Deep tunnelling of CD₃ in 1-methylbicyclo[1.1.1]pentane

The CD₃ group of 1-methylbicyclo[1.1.1]pentane (SMILES CC12CC(C1)C2), in one puckered conformation, turns about its C–C bond. In cm⁻¹, on 2π-periodic functions,

H = −2.85 d²/dφ² + V, V = 905(1 − cos 3φ)/2 + 3(1 − cos 6φ)/2.

V was fitted to MP2/def2-TZVP energies along a relaxed scan, and F = 2.85 comes from the reduced moment of inertia; the rounded numbers define H.

The ground state, of energy E₀, has period 2π/3. The lowest level whose state gains a phase exp(2πi/3) over that angle lies higher by δ. Bound δ without subtracting two energies. All claims are about this model, not about experiment.

Bounds on E₀, δ and the integrals M and R are rounded outwards (lower ones down, upper ones up), but the tabulated q± and ψ± to the nearest. Ratios, percentages and bounds on δ come from the printed numbers.

Put θ = 3φ, let ψ be the ground state, and write M = ∫ψ² dθ and R = ∫ψ⁻² dθ over one period. Write the other state as fψ, with f(θ + 2π) = exp(2πi/3)f(θ). Then δ = min 25.65∫ψ²|f′|²/∫ψ²|f|². Over any period f changes by √3|f|, so by Cauchy–Schwarz 3|f|² ≤ R∫ψ²|f′|², and δ ≥ 76.95/(MR). Since 4·3 < 905, V rises all the way from θ = 0 to π, and ψ falls. Now try f = 1 + (exp(2πi/3) − 1)t, with t(θ) = R⁻¹∫₀^θ ψ⁻². It has |f|² = 1 − 3t(1 − t), and ψ²t ≤ θ/R up to π, so ∫ψ²|f|² ≥ M − 3π²/R and δ ≤ 76.95/(MR − 3π²).

A rough E₀ is enough. With c = cos θ, exp(2.86c) has local energy 245.6933 − 379.141c + 206.8067c² ≥ 71.9, which is Barta's lower bound. The state cos^10(θ/2) has ⟨c⟩ = 10/11 and energy 25.65·10²/76 + 905/22 + 3·21/(11·12) ≈ 33.75 + 41.14 + 0.48. So 71.9 ≤ E₀ ≤ 75.4.

Start at the barrier top with ψ = 1, ψ′ = 0, and follow ψ″ = qψ, q = (V − E₀)/25.65, into the well. By Sturm's comparison a larger q makes ψ larger. On 6 steps of 30°, use q₊ = (max V − 71.9)/25.65 or q₋ = (min V − 75.4)/25.65, with values of ψ± at each step's end:

θ | V | q₋ | q₊ | ψ₋ | ψ₊
180° to 150° | 905.0 to 845.1 | 30.01 | 32.48 | 8.83 | 9.91
150° to 120° | 845.1 to 681.0 | 23.61 | 30.15 | 119 | 178
120° to 90° | 681.0 to 455.5 | 14.82 | 23.75 | 1010 | 2430
90° to 60° | 455.5 to 228.5 | 5.969 | 14.96 | 4600 | 20800
60° to 30° | 228.5 to 61.4 | −0.5468 | 6.105 | 10200 | 95900
30° to 0° | 61.4 to 0.0 | −2.940 | −0.4104 | held | 216000

The first entries are cosh(5.478π/6) and cosh(5.699π/6). ψ₋ is held constant from the step on which it would turn down, since the true ψ keeps rising. Integrating exactly, M ≤ 2∫ψ₊² ≤ 3.07×10¹⁰ and R ≤ 2∫ψ₋⁻² ≤ 0.366, which already proves δ ≥ 6.84×10⁻⁹ cm⁻¹. The table refines the steps, and its starred rows use 74.983 ≤ E₀ ≤ 74.984, from 13 plane waves and a Schur complement.

steps | M | R | δ | upper/lower | time
6 | [1.78×10⁸, 3.07×10¹⁰] | [0.350, 0.366] | [6.84×10⁻⁹, 1.24×10⁻⁶] | 180 | 1 ms
20 | [1.27×10⁹, 6.29×10⁹] | [0.3512, 0.3537] | [3.45×10⁻⁸, 1.73×10⁻⁷] | 5.0 | 2 ms
100 | [2.34×10⁹, 3.52×10⁹] | [0.3515, 0.3526] | [6.19×10⁻⁸, 9.36×10⁻⁸] | 1.51 | 7 ms
500 | [2.64×10⁹, 3.12×10⁹] | [0.35164, 0.35245] | [6.99×10⁻⁸, 8.29×10⁻⁸] | 1.19 | 40 ms
2500 | [2.71×10⁹, 3.05×10⁹] | [0.35166, 0.35243] | [7.15×10⁻⁸, 8.08×10⁻⁸] | 1.13 | 200 ms
2500* | [2.745×10⁹, 2.779×10⁹] | [0.352321, 0.352333] | [7.858×10⁻⁸, 7.957×10⁻⁸] | 1.013 | 200 ms
20000* | [2.7594×10⁹, 2.7637×10⁹] | [0.3523258, 0.3523274] | [7.902×10⁻⁸, 7.915×10⁻⁸] | 1.0016 | 1.5 s

At 2500 steps the rough E₀ accounts for 89% of ln(upper/lower). In the end E₀ is known to 0.001 cm⁻¹ and δ to 1.3×10⁻¹⁰, or 0.16% of itself; subtraction would need both levels to 12 digits (uncertified, it gives 7.9088×10⁻⁸). Half a tunnelling period of the CD₃ group in 1-methylbicyclo[1.1.1]pentane is about 0.00021 s. Mathieu's deep-well formula 153.9·√(2/π)·s^(3/4)·exp(−4√s), with s = 905/25.65 ≈ 35.2827 and the term 3(1 − cos 6φ)/2 ignored, gives 8.53×10⁻⁸, or 1.08 times the lower bound.

Gaps and ratios use the printed bounds unless stated. Intermediate decimals and uncertified values are each rounded from full precision. The final bounds are the row with 20000 steps, and the worked staircase is the first row.